Ground state of a quantum graph with four independent loops and seven Dirichlet ends

The wires are AB, AD, AG, BC, BH, CE, DF, EG, EH, FL, GI, HJ, HK, IL, JK, CO, DO, FO, IO, JO, KO, LO of length 1. On each, the Hamiltonian is −d²/dx². At an end marked O, ψ = 0. At the vertices A to L, ψ is continuous and its outgoing slopes add up to zero. Bound the lowest level λ₁.

Bounds are rounded outwards (lower ones down, upper ones up), and the tabulated energies are rounded up. Gaps come from the printed bounds.

The total length is 22, and every point has two routes to O that share no wire, so rearrangement onto an interval gives λ₁ ≥ π²/484 ≥ 0.0203.

The torsion function w solves −w″ = 1. Its vertex values, named after the vertices, obey Σ(own − neighbour's)/ℓ = Σℓ/2, summed over a vertex's wires, of lengths ℓ:

6A − 2B − 2D − 2G = 3
−2A + 6B − 2C − 2H = 3
−2B + 6C − 2E = 3
−2A + 6D − 2F = 3
−2C + 6E − 2G − 2H = 3
−2D + 6F − 2L = 3
−2A − 2E + 6G − 2I = 3
−B − E + 4H − J − K = 2
−2G + 6I − 2L = 3
−2H + 6J − 2K = 3
−2H − 2J + 6K = 3
−2F − 2I + 6L = 3

So (A, B, C, D, E, F, G, H, I, J, K, L) = (645, 672, 523, 393, 672, 309, 645, 623, 393, 424, 424, 309)/150.

wire | ℓ | w, with x from the first end | maximum | ∫w | ∫w²
AB | 1 | 43/10 + 17x/25 − x²/2 | 4.5312 at x = 17/25 | 4.473 | 20.01
AD | 1 | 43/10 − 59x/50 − x²/2 | 43/10 at A | 3.543 | 12.79
AG | 1 | 43/10 + x/2 − x²/2 | 177/40 at x = 1/2 | 4.383 | 19.22
BC | 1 | 112/25 − 37x/75 − x²/2 | 112/25 at B | 61/15 | 16.62
BH | 1 | 112/25 + 13x/75 − x²/2 | 4.495 at x = 13/75 | 22/5 | 19.37
CE | 1 | 523/150 + 112x/75 − x²/2 | 112/25 at E | 61/15 | 16.62
DF | 1 | 131/50 − 3x/50 − x²/2 | 2.620 at D | 2.423 | 5.90
EG | 1 | 112/25 + 8x/25 − x²/2 | 4.5312 at x = 8/25 | 4.473 | 20.01
EH | 1 | 112/25 + 13x/75 − x²/2 | 4.495 at x = 13/75 | 22/5 | 19.37
FL | 1 | 103/50 + x/2 − x²/2 | 2.185 at x = 1/2 | 2.143 | 4.60
GI | 1 | 43/10 − 59x/50 − x²/2 | 43/10 at G | 3.543 | 12.79
HJ | 1 | 623/150 − 62x/75 − x²/2 | 4.153 at H | 3.573 | 12.92
HK | 1 | 623/150 − 62x/75 − x²/2 | 4.153 at H | 3.573 | 12.92
IL | 1 | 131/50 − 3x/50 − x²/2 | 2.620 at I | 2.423 | 5.90
JK | 1 | 212/75 + x/2 − x²/2 | 2.952 at x = 1/2 | 2.910 | 8.47
CO | 1 | 523/150 − 224x/75 − x²/2 | 3.487 at C | 1.827 | 4.35
DO | 1 | 131/50 − 53x/25 − x²/2 | 2.620 at D | 1.393 | 2.51
FO | 1 | 103/50 − 39x/25 − x²/2 | 2.060 at F | 1.113 | 1.59
IO | 1 | 131/50 − 53x/25 − x²/2 | 2.620 at I | 1.393 | 2.51
JO | 1 | 212/75 − 349x/150 − x²/2 | 2.827 at J | 1.497 | 2.91
KO | 1 | 212/75 − 349x/150 − x²/2 | 2.827 at K | 1.497 | 2.91
LO | 1 | 103/50 − 39x/25 − x²/2 | 2.060 at L | 1.113 | 1.59

For a positive function, the least value of −w″/w is a lower bound (Barta), so λ₁ ≥ 1/max w ≥ 0.2206. As a trial state, w gives λ₁ ≤ ∫w/∫w² ≈ 64.23/225.9, at most 0.2844.

Grounding one more vertex (ψ = 0 there) gives a lowest level of at most λ₂. The new torsion function peaks at 2.958 for A, 2.6809 for B, 3.149 for C, 3.970 for D, 2.6809 for E, 4.260 for F, 2.958 for G, 2.905 for H, 3.970 for I, 3.873 for J, 3.873 for K and 4.260 for L. With B grounded it has A = 437/226, C = 899/678, D = 381/226, E = 280/113, F = 367/226, G = 591/226, H = 1351/678, I = 437/226, J = 592/339, K = 592/339, L = 381/226 and peaks on EG, so Barta gives λ₂ ≥ 0.373.

With more digits, the energy of w is 64.230/225.89 ≈ 0.28434, and its variance is 22/225.89 − 0.28434² ≈ 0.01654. Temple's bound is 0.28434 − 0.01654/(0.373 − 0.28434), so λ₁ ≥ 0.0977, no better than Barta's 0.2206. Each further step solves −v″ = w and replaces w by v. The table gives its energy and variance, and Temple's bound both with λ₂ ≥ 0.373 and with λ₂ ≥ 0.762, which an exact count of levels proves.

step | upper | variance | lower, with 0.373 | with 0.762 | smaller gap/upper | time so far
1 | 0.2844 | 0.01654 | 0.0977 | 0.2497 | 12% | <1 ms
2 | 0.276341 | 0.0004073 | 0.27212 | 0.27550 | 0.30% | 3 ms
3 | 0.2758517 | 2.933×10⁻⁵ | 0.275549 | 0.275791 | 0.022% | 5 ms
4 | 0.27581096 | 2.64×10⁻⁶ | 0.2757837 | 0.2758055 | 0.0020% | 8 ms